Magnetization steps of spins 1/2 and 3/2 on a ring of 4 diamonds

Sites 1, 4, 7, 10 have spin s = 1/2; sites 2, 3, 5, 6, 8, 9, 11, 12 have spin s = 3/2. H = Σ J Sᵢ·Sⱼ over 20 bonds:
J = 4 on 1–2, 1–3, 1–11, 1–12, 2–4, 3–4, 4–5, 4–6, 5–7, 6–7, 7–8, 7–9, 8–10, 9–10, 10–11, 10–12
J = 3 on 2–3, 5–6, 8–9, 11–12
Bound the lowest energy E(S) of each total spin. With M the total Sᶻ, which M are provably the ground state's in H − hM?

Bounds on E(S) are rounded outwards (lower ones down, upper ones up). Gaps, steps and percentages come from the printed numbers.

The polarized state has E(14) = 16×3 + 4×6.75 = 75. A magnon Σ uᵢS⁻ᵢ lowers this by ε if εuᵢ = Σⱼ J sⱼ(uᵢ − uⱼ). Here Σⱼ J sⱼ is 24 on {1,4,7,10} and 8.5 on {2,3,5,6,8,9,11,12}, which leads to ε(ε − 4)(ε − 13)⁴(ε − 24)(ε − 28)(ε² − 28ε + 48)² = 0. The largest ε is 28. With each spin split into 2s spins 1/2, magnons are bosons whose hard cores and SᶻSᶻ repulsion (J > 0) only raise the energy, so E(14 − k) ≥ 75 − 28k, and ε is the saturation field. A mode with this ε has u = 6 on {1,4,7,10} and −1 on {2,3,5,6,8,9,11,12}.

For S = 10, split H − 7.5M into solvable pieces and their symmetry images, whose minima add up to a lower bound. S(A) sums the spins on the sites A, and a ⊗ b → c gives the sizes of two spins and of their sum. M′ is a piece's own M:
  2.5 S₁·S(2,3,11,12) is least at 1/2 ⊗ 6 → 11/2: 2.5×(−3.5) = −8.75; likewise S₄·S(2,3,5,6), S₇·S(5,6,8,9) and S₁₀·S(8,9,11,12)
  0.75 S(1,2,3)² − 3.75M′ is least at spin 3/2: 0.75×3.75 − 3.75×(3/2) = −2.8125 [8 images]
Bonds in several pieces get their full J: 2.5 + 1.5 = 4 on 1–2; 2×1.5 = 3 on 2–3 (and bonds equivalent by symmetry). The pieces' fields total 2×3.75 = 7.5 on every site. Subtract the squares' s(s+1) terms, 49.5. The sum is −4×8.75 − 8×2.8125 − 49.5 = −107, so at M = S, E(S) ≥ −107 + 7.5S.

A moment bound minimizes ⟨H⟩ requiring only ⟨O†O⟩ ≥ 0 for spin polynomials O of a given degree (at degree 3, scalars and vectors on connected sites), and that S² acts as S(S+1) in the moments used. From degree 2 it also uses two facts about a sector's lowest state: ⟨[H, Sᵢ·Sⱼ×Sₖ]⟩ = 0, and ⟨[O, [H, O]]⟩ ≥ 0 for O = Σ c Sᵢ·Sⱼ. At S = 10 the sizes are 7 (<0.1 s), 91 (0.1 s) and 230 (0.2 s) moments. Certified bounds on E(S), with the pieces retuned for each S:
S | multiplets | magnons ≥ | pieces ≥ | degree 1 ≥ | degree 2 ≥ | degree 3 ≥ | trial ≤
13 | 11 | 47.00 | 47.00 | −25.01 | 46.66 | 46.99 | 47.00
12 | 62 | 19.00 | 19.00 | −51.01 | 19.66 | 20.05 | 20.10
11 | 242 | −9.00 | −9.00 | −64.75 | −5.59 | −5.08 | −5.02
10 | 735 | −37.00 | −32.00 | −68.67 | −28.76 | −28.72 | −28.71
9 | 1837 | −65.00 | −39.50 | −71.83 | −34.98 | −34.83 | −33.68
8 | 3900 | −93.00 | −47.00 | −74.25 | −40.35 | −40.18 | −38.67
7 | 7172 | −121.00 | −54.50 | −75.91 | −44.95 | −44.77 | −43.62
6 | 11,553 | −149.00 | −62.00 | −76.82 | −48.80 | −48.61 | −48.59
5 | 16,379 | −177.00 | −66.50 | −76.97 | −51.88 | −51.69 | −50.54
4 | 20,402 | −205.00 | −71.00 | −76.37 | −54.20 | −54.02 | −52.54
3 | 22,078 | −233.00 | −75.50 | −75.01 | −55.75 | −55.57 | −54.38
2 | 20,135 | −261.00 | −80.00 | −72.86 | −56.52 | −56.35 | −56.29
1 | 14,197 | −289.00 | −80.00 | −69.88 | −56.41 | −56.05 | −55.27
0 | 5128 | −317.00 | −80.00 | −64.51 | −55.45 | −55.07 | −54.99

Relative to the spectrum's width, about 75 + 56.29 = 131.29, the worst gaps to the trial energies are 200% for magnons (at S = 0), 19% for pieces (at S = 0), 55% for degree 1 (at S = 13), 1.3% for degree 2 (at S = 8) and 1.2% for degree 3 (at S = 8).

M = S is lowest wherever its trial energy − hS is below the lower bound − hS′ of every other spin S′. That proves these steps below saturation:
  M = 2 between h = 0 and −55.57 + 56.29 = 0.72
  M = 6 between h = −48.59 + 51.69 = 3.1 and −44.77 + 48.59 = 3.82
  M = 10 between h = −28.71 + 34.83 = 6.12 and −5.08 + 28.71 = 23.63
  M = 11 between h = −5.02 + 28.72 = 23.7 and 20.05 + 5.02 = 25.07
  M = 12 between h = 20.1 + 5.08 = 25.18 and 47 − 20.1 = 26.9
  M = 13 between h = 47 − 20.05 = 26.95 and 75 − 47 = 28
The widest of these, at 5/7 of the full M, spans 63% of the saturation field. With the upper and lower bounds swapped, the same test shows that S = 0 and 1 are never lowest at any h ≥ 0. The table leaves M = 3, 4, 5, 7, 8 and 9 undecided.